Certified correlations of a spin-(½, 5/2, ½, ½) Heisenberg strip with four sites, three squares and one pendant spin per cell

Each cell n ∈ ℤ has spins aₙ, bₙ, cₙ and dₙ of lengths ½, 5/2, ½ and ½ (ħ = 1), and

H = Σₙ [aₙ·bₙ + aₙ·cₙ + dₙ·aₙ₊₁ + cₙ·dₙ + cₙ·cₙ₊₁ + dₙ·dₙ₊₁].

Bound the mean of O = cₙ·cₙ₊₁, averaged over n, in every ground state, and then other correlations.

Bounds are rounded outwards (lower ones down, upper ones up). Widths come from the printed bounds.

The spectrum of O runs from −0.75 to 0.25. A matrix-product state of bond dimension χ = 48 has energy at most U = −3.2371 per cell. A ground state of H is a trial state for H + tΣₙO, so if that operator's energy is at least L(t), then t⟨O⟩ ≥ L(t) − U.

For t = −1, that operator is the sum of the translates of

K = a₂·b₂ + a₂·c₂ + d₁·a₂ + 0.5 c₁·d₁ + 0.5 c₂·d₂ + d₁·d₂.

The lowest sectors of K begin at −2.406 for total spin 1, −3.095 for 2 and −2.911 for 3. So ⟨O⟩ ≤ (−3.095 + 3.2371)/(−1) ≤ −0.142.

Averaged over translations, any state's density matrix on the consecutive sites c₁, d₁, a₂, b₂, c₂, d₂, a₃, b₃, c₃ (written c₁…c₃) has equal marginals on its first and last five spins. Minimizing the energy over all such matrices, at round values of t picked with hindsight from the optimization below, gives:

t | L(t) | ⟨O⟩
−2 | −3.057 | ≤ −0.090
−1 | −3.053 | ≤ −0.184
−0.5 | −3.210 | ≤ −0.054
5 | −5.699 | ≥ −0.493
10 | −8.154 | ≥ −0.492
20 | −13.122 | ≥ −0.495

With t optimized for each side, and shown rounded, the interval closes as follows. Each row rests on separate certificates, which are not printed. At infinite t, H drops out, which leaves a bound on O alone, such as an end of its spectrum. Widths are fractions of the operator's spectral range.

best cluster tried of each length, by L(0) | L(0) | best t (lower, upper) | ⟨O⟩ | width | time
c₁…d₂ | −3.589 | ∞, −1.3074 | −0.75 to −0.166 | 58% | 0.2 s
c₁…a₃ | −3.570 | ∞, −1.265 | −0.75 to −0.171 | 58% | 0.3 s
a₁…d₂ | −3.570 | ∞, −1.273 | −0.75 to −0.172 | 58% | 1 s
c₁…c₃ | −3.396 | 7.3, −1.275 | −0.492 to −0.196 | 30% | 2 s

Without any U, c₁…c₃ allows −0.501 to 0.25; with U = −2.49999 (χ = 1), −0.501 to 0.25; with U = −3.05 (χ = 2), −0.501 to −0.062; with U = −3.18 (χ = 4), −0.497 to −0.153.

The same method bounds other means. The last two columns, from the density matrix that gives L(0) and from the trial state, are uncertified.

operator | spectral range | proved on c₁…c₃ | width | at L(0) | trial state
aₙ·bₙ | 3 | −1.75 to −1.370 | 13% | −1.671 | −1.666
aₙ·cₙ | 1 | −0.455 to −0.044 | 41% | −0.268 | −0.255
cₙ·dₙ | 1 | −0.543 to −0.032 | 51% | −0.280 | −0.374
cₙ·cₙ₊₁ | 1 | −0.492 to −0.196 | 30% | −0.392 | −0.344
bₙ·cₙ | 3 | 0.052 to 1.25 | 40% | 1.091 | 1.040
bₙ·dₙ | 3 | −1.559 to 0.056 | 54% | −0.946 | −1.052
cₙ·aₙ₊₁ | 1 | −0.005 to 0.25 | 26% | 0.201 | 0.193
bₙ·aₙ₊₁ | 3 | −0.866 to 1.25 | 71% | 1.179 | 0.988
dₙ·cₙ₊₁ | 1 | 0.031 to 0.25 | 22% | 0.216 | 0.229

These averages over n have consequences. The spins aₙ and bₙ are entangled for at least some n, as −1.37 < −1.25, the limit for separable states. The signs of ⟨bₙ·dₙ⟩, ⟨cₙ·aₙ₊₁⟩ and ⟨bₙ·aₙ₊₁⟩ stay open.